The 6hφ level of OH⁸⁺ at R = 3 bohr

An electron in ℝ³ has H = −½Δ − 8/r_A − 1/r_B in atomic units, with A and B fixed 3 apart. In ξ = (r_A+r_B)/3 and η = (r_B−r_A)/3, 6hφ has axial angular momentum m = 3, no node in ξ and 2 nodes in η. We enclose the 6hφ eigenvalue E.

Bounds are rounded outwards (lower ones down, upper ones up). Gaps and percentages come from the printed numbers, unless stated otherwise.

At R = 0 the level is the 6h state of charge 9, at −9/8. 4fφ, 5gφ and 6hφ never cross, so at large R they end at −2 (n = 4 on A), −32/25 (n = 5 on A) and −8/9 (n = 6 on A), 6hφ with parabolic numbers n₁ = 0, n₂ = 2. The united-atom series −9/8 − (1/2145)R² estimates −1.129, without proof.

With E = −(2/9)p², 2r_Ar_B(H−E) splits into
X = −∂(ξ²−1)∂ + 9/(ξ²−1) + p²(ξ²−1) − 27ξ on ξ > 1 and Y = −∂(1−η²)∂ + 9/(1−η²) + p²(1−η²) − 21η on |η| < 1.
Let α be X's lowest eigenvalue, and β Y's third. Both grow with p, and they cancel at the p of 6hφ. So any p and λ with α ≥ λ ≥ −β prove E ≥ −(2/9)p², and the reverse inequalities prove the reverse.

For a lower bound take p = 2.26 and λ = −33.1, and put ν = 27/2p = 675/113 and x = 4.52(ξ−1). Expand in Laguerre functions, f = x^(3/2) e^(−x/2) Σ cₖLₖ⁽³⁾(x), whose squared norms go as the binomials C(k+3,3). X is the diagonal 9.04(k+2) − ν(ν−1) − 27, plus D†D with D = x d/dx + x/2 − 562/113, minus 20.34/(x+9.04). D†D is a sum of squares that link neighbouring k. The last term is −9/4 plus more squares, since f²x/(x+9.04) is the minimum of (f−d)² + xd²/9.04 over a second series d with coefficients dₖ. Dropping the squares that reach k ≥ 3 can only lower X + 33.1. It leaves a diagonal tail ≥ 19.3 and this form, exact in the proof and rounded here:
−7.779c₀² + 5.045c₁² + 103.0c₂² + (3.473c₀ + 4c₁)² + 4(2.473c₁ + 5c₂)² + 2.25(c₀ − d₀)² + 9(c₁ − d₁)² + 22.5(c₂ − d₂)² + 0.9956(d₀ − d₁)² + 4.978(d₁ − d₂)².
Gaussian elimination, here and below on the exact form, gives the pivots 3.25 (d₀), 4.98 (c₀), 14.6 (d₁), 12.3 (c₁), 25.3 (d₂), 20.0 (c₂). Each negative one counts an eigenvalue under λ, and with no negative pivot, α ≥ −33.1.

On series Σ (2l+1)uₗPₗ⁽³⁾(η) of associated Legendre functions, Y − 33.1 has the form Σ C(l+3,6)[(2l+1)(l²+l−54.1)uₗ² + 21(l+4)(uₗ−uₗ₊₁)² + 5.1076(l+4)(l+5)(uₗ−uₗ₊₂)²/(2l+3)]. Dropping the squares that reach l ≥ 9 leaves a tail ≥ 35.9 and this symmetric 6×6 band matrix:
l | diagonal | to l+1 | to l+2 | pivot
3 | −115.9 | −147 | −31.78 | −116
4 | −591.3 | −1176 | −234.0 | −405
5 | 67.07 | −5292 | −990.1 | 3262
6 | 13099 | −17640 | −3146 | 6646
7 | 73125 | −48510 | – | 18236
8 | 192243 | – | – | 9283
With 2 negative pivots, β ≥ 33.1 and E ≥ −(2/9)(2.26)² ≥ −1.136.

For an upper bound keep every square, but set the coefficients with k ≥ 3 or l ≥ 9 to zero, which can only raise α and β. At p = 2.24, λ = −33.45 and ν = 675/112, X + 33.45 gives
−8.175c₀² + 3.139c₁² + 97.45c₂² + (3.527c₀ + 4c₁)² + 4(2.527c₁ + 5c₂)² + 10(1.527c₂)² + 2.25(c₀ − d₀)² + 9(c₁ − d₁)² + 22.5(c₂ − d₂)² + 1.004(d₀ − d₁)² + 5.022(d₁ − d₂)² + 15.07d₂²,
which is about −5.5 at (d₀, c₀, d₁, c₁, d₂, c₂) = (9, 14, −2, −5, 0, 1), so α < −33.45. Y − 33.45 gives Σ C(l+3,6)[(2l+1)(l²+l−54.45)uₗ² + 21(l+4)(uₗ−uₗ₊₁)² + 5.0176(l+4)(l+5)(uₗ−uₗ₊₂)²/(2l+3)]:
l | diagonal | to l+1 | to l+2 | pivot
3 | −118.9 | −147 | −31.22 | −119
4 | −617.5 | −1176 | −229.9 | −436
5 | −58.74 | −5292 | −972.6 | 2918
6 | 12657 | −17640 | −3091 | 5235
7 | 80187 | −48510 | – | 9419
8 | 324896 | – | – | −57179
With 3 negative pivots, β < 33.45 and E < −1.115.

Keeping N Laguerre and L Legendre terms, and tuning p, gives these bounds on E. The spreads are the distances between the two bounds on α, and on β, at the true p.
N | L | α spread | β spread | lower | upper | gap/(−E) | time
0 | 0 | – | – | −3.08 | none | – | 7 ms
2 | 4 | 3 | 7 | −1.34 | −1.04 | 27% | 9 ms
3 | 6 | 0.1 | 0.4 | −1.132 | −1.117 | 1.3% | 10 ms
4 | 8 | 0.0003 | 0.001 | −1.118980 | −1.118939 | 0.0037% | 10 ms
5 | 10 | 6×10⁻⁷ | 7×10⁻⁷ | −1.118945183 | −1.118945140 | 3.8×10⁻⁶% | 9 ms
The first row, with no squares, solves 8p + 13.5/p − 182.25/p² = 20.25. With long cuts but one whole group of squares omitted, the bound is −2.19 without 21(1−η) (96% too low), −1.33 without D†D (19% too low), −1.26 without p²(1−η²) (13% too low) and −1.150 without the differences of the dₖ (2.8% too low). The estimate −1.129 was 0.90% too low.

Uncertified, the eigenfunctions of X and Y for 6hφ have ⟨ξ⟩ = 2.659, ⟨ξ²⟩ = 7.548, ⟨η⟩ = 0.014 and ⟨η²⟩ = 0.302. So ⟨1/r_A⟩ = (2/3)(2.659 + 0.014)/(7.548 − 0.302) = 0.246, ⟨1/r_B⟩ = (2/3)(2.659 − 0.014)/(7.548 − 0.302) = 0.243. Their unrounded values give ⟨−½Δ⟩ = 1.09 and, by the virial theorem, dE/dR = 0.0091.

Going through the components of 6h up to m = 4, cuts that reach a gap of 0.01% before rounding give:
level | ξ, η nodes | p | N | L | E
6hσ | 0, 5 | 2.3 | 5 | 11 | [−1.1793, −1.1790]
6hπ | 0, 4 | 2.3 | 5 | 10 | [−1.1660, −1.1658]
6hδ | 0, 3 | 2.3 | 5 | 9 | [−1.1426, −1.1425]
6hφ | 0, 2 | 2.2 | 4 | 8 | [−1.1190, −1.1189]
6hγ | 0, 1 | 2.2 | 4 | 7 | [−1.0982, −1.0981]
This proves 6hσ < 6hπ < 6hδ < 6hφ < 6hγ.